An acceptor in a cubic valence band under uniaxial strain

The Luttinger parameters are γ₁ = 1, γ₂ = 0.05 and γ₃ = 0.3. With spin-3/2 matrices J, in effective atomic units, H = 0.5625p² − 0.05Σ_a p_a²J_a² − 0.3Σ_(a<b) p_ap_b(J_aJ_b + J_bJ_a) + 0.25J_z² − 1/r. Enclose E, the lowest level with F_z = L_z + J_z ≡ 1/2 mod 4 and even parity, in the 3D continuum.

Bounds, including intermediate ones, are rounded outwards (lower ones down, upper ones up), and each ε up to which W ≥ 0 is proved is rounded down. Gaps and percentages come from the printed numbers.

The bands' inverse masses are 0.9 and 1.1 along [001], and 0.4 and 1.6 along [111]. At p = 0 the states J_z = 3/2, 1/2, −1/2, −3/2 have energies 0.5625, 0.0625, 0.0625 and 0.5625, so the lowest edge is E₀ = 0.0625. The kinetic energy is ½p·Gp for a 12×12 matrix G, whose symmetric choice has eigenvalues 0.08902 (×4), 1.011 (×4), 1.8 (×2) and 2 (×2). The momenta commute, so −0.48iε_abc J_c + 0.33iε_abc J_c³ can be added to G_ab for free, which makes them 0.3957 (×4), 0.4080 (×4), 1.90125 (×2) and 2.49125 (×2).

The kinetic energy is at least 0.1975p², and the sector's lowest Coulomb level has n = 1, so E ≥ −1/(2·0.395·1²) + 0.0625 ≥ −1.2034. From above, the trial function e^(−λr) with nℓ, m, spin = 1s, 0, 1/2 has ⟨H⟩ = 0.5λ² − λ + 0.0625, and λ = 1 gives E ≤ −0.4375.

To prove E ≥ ε, show that H − ε has no negative eigenvalue. For a share t of the kinetic energy, write H − ε = [t(p² + λ²)/2 − 1/r] + W. The bracket is diagonal in the Sturmians, which are Coulomb functions with the common exponent λ and ⟨1/r⟩ = 1. Its entries are tλn − 1, with n = radial nodes + ℓ + 1, so only the first few are negative. W is a sum of squares ‖Xψ‖². Projecting each Xψ on a few Sturmians can only lower it, and leaves a finite matrix (Bazley–Fox).

Take t = 0.39, λ = 1.95 and ε = −0.679, so that W = ½p·(G − 0.39)p + diag(0.5000125, 0.0000125, 0.0000125, 0.5000125). Drop the last term, which is positive. Let c₁ to c₈ be ψ's coefficients on (nℓ, m, spin) = (1s, 0, 1/2), (2s, 0, 1/2), (3s, 0, 1/2), (3d, 2, −3/2), (3d, 1, −1/2), (3d, 0, 1/2), (3d, −1, 3/2), (3d, −2, −3/2). The bracket is nonnegative on all others, and on these it gives
  −0.2395c₁² + 0.521c₂² + 1.2815c₃² + 1.2815c₄² + 1.2815c₅² + 1.2815c₆² + 1.2815c₇² + 1.2815c₈².
Projected on n ≤ 2, the term in p·(G − t)p adds
  0.4461(c₁ − (√3/3)c₃ + (70√3/183)c₄ − (10√6/183)c₆ + (40√3/61)c₇ − (50√3/183)c₈)²
  + 0.8316(c₄ − 0.7082c₅ + 0.3377c₆ − 0.4036c₇ + 0.1682c₈)²
  + 0.1051(c₅ − 2.027c₆ + 0.5499c₇ + 0.9421c₈)²
  + 0.1088(c₆ − 0.08554c₇ − 0.4328c₈)²
  + 0.01885(c₇ − 0.1915c₈)²
  + 0.02178(c₈)².
The sum has the diagonal 0.207, 0.521, 1.43, 2.31, 1.80, 1.92, 2.04, 1.54. Eliminating c₈ down to c₁ gives the pivots 1.54, 2.01, 1.85, 1.69, 2.10, 1.37, 0.521, 0.010. With no negative pivots, E ≥ −0.679.

Now every square is projected on n ≤ N + 1 and ℓ ≤ max ℓ + 1. The upper bound is Rayleigh–Ritz's on n ≤ N, with its own λ, and both are checked in interval arithmetic.
N | max ℓ | functions | λ | t | lower | upper | gap/binding | seconds, given λ
1 | 0 | 1 | 1.9 | 0.39 | −0.68 | −0.437 | 0.41 | 0.08
2 | 1 | 2 | 1.8 | 0.39 | −0.605 | −0.437 | 0.28 | 0.09
3 | 2 | 8 | 1.8 | 0.38 | −0.561 | −0.521 | 0.067 | 0.09
5 | 4 | 29 | 1.8 | 0.37 | −0.5433 | −0.5317 | 0.019 | 0.1
7 | 5 | 59 | 1.8 | 0.37 | −0.5381 | −0.5332 | 0.0082 | 0.1
10 | 6 | 156 | 1.8 | 0.36 | −0.5358 | −0.53394 | 0.0031 | 0.2
14 | 7 | 268 | 1.8 | 0.36 | −0.53476 | −0.53404 | 0.0012 | 0.4
20 | 8 | 640 | 1.8 | 0.36 | −0.53434 | −0.53408 | 4.4e-4 | 2
The binding energy obeys 0.59658 ≤ E₀ − E ≤ 0.59684, and relative gaps use its lower end. The earlier lower bounds fall short of the best upper one by 112% (G's least eigenvalue) and 24% (the worked projection).

Keeping only the lowest angular momenta, at N = 14 and the same λ, with t searched afresh:
max ℓ | its weight in ψ at N = 20 (uncertified) | lower | upper
0 | 0.9457 | −0.629 | −0.437
2 | 0.0526 | −0.5369 | −0.5298
4 | 0.0016 | −0.53494 | −0.53368

At N = 14 and λ = 1.8, a small t leaves more Sturmians with tλn < 1, and a large t makes W ≥ 0 fail sooner:
t | 1/(tλ) | W ≥ 0 is proved up to ε = | lower
0.04 | 13.9 | −0.0023 | none found
0.09 | 6.17 | −0.0833 | −0.5405
0.2 | 2.78 | −0.2615 | −0.5358
0.36 | 1.54 | −0.5207 | −0.53476
0.37 | 1.50 | −0.5369 | −0.53691

The best Ritz function's moments (uncertified), with the first trial's in brackets, are ⟨1/r⟩ ≈ 1.25 (1.00), ⟨r⟩ ≈ 1.24 (1.50), ⟨p²⟩ ≈ 1.78 (1.00), ⟨J_z⟩ ≈ 0.498 (0.500) and ⟨J_z²⟩ ≈ 0.354 (0.250).

Other levels, bounded the same way:
sector | level | lower | upper | level − E ≥ | ≤
F_z ≡ 3/2 mod 4, even | 1 | −0.1563 | −0.1544 | 0.3777 | 0.3800
F_z ≡ 3/2 mod 4, odd | 1 | −0.08196 | −0.08195 | 0.45212 | 0.45239
F_z ≡ 1/2 mod 4, odd | 1 | −0.08061 | −0.08060 | 0.45347 | 0.45374

Varying the coefficient of J_z²:
coefficient of J_z² | E₀ | binding at least | at most
0 | 0 | 0.63280 | 0.63318
0.125 | 0.03125 | 0.61166 | 0.61204
0.25 | 0.0625 | 0.59658 | 0.59684
0.5 | 0.125 | 0.57639 | 0.57674
1 | 0.25 | 0.55457 | 0.55490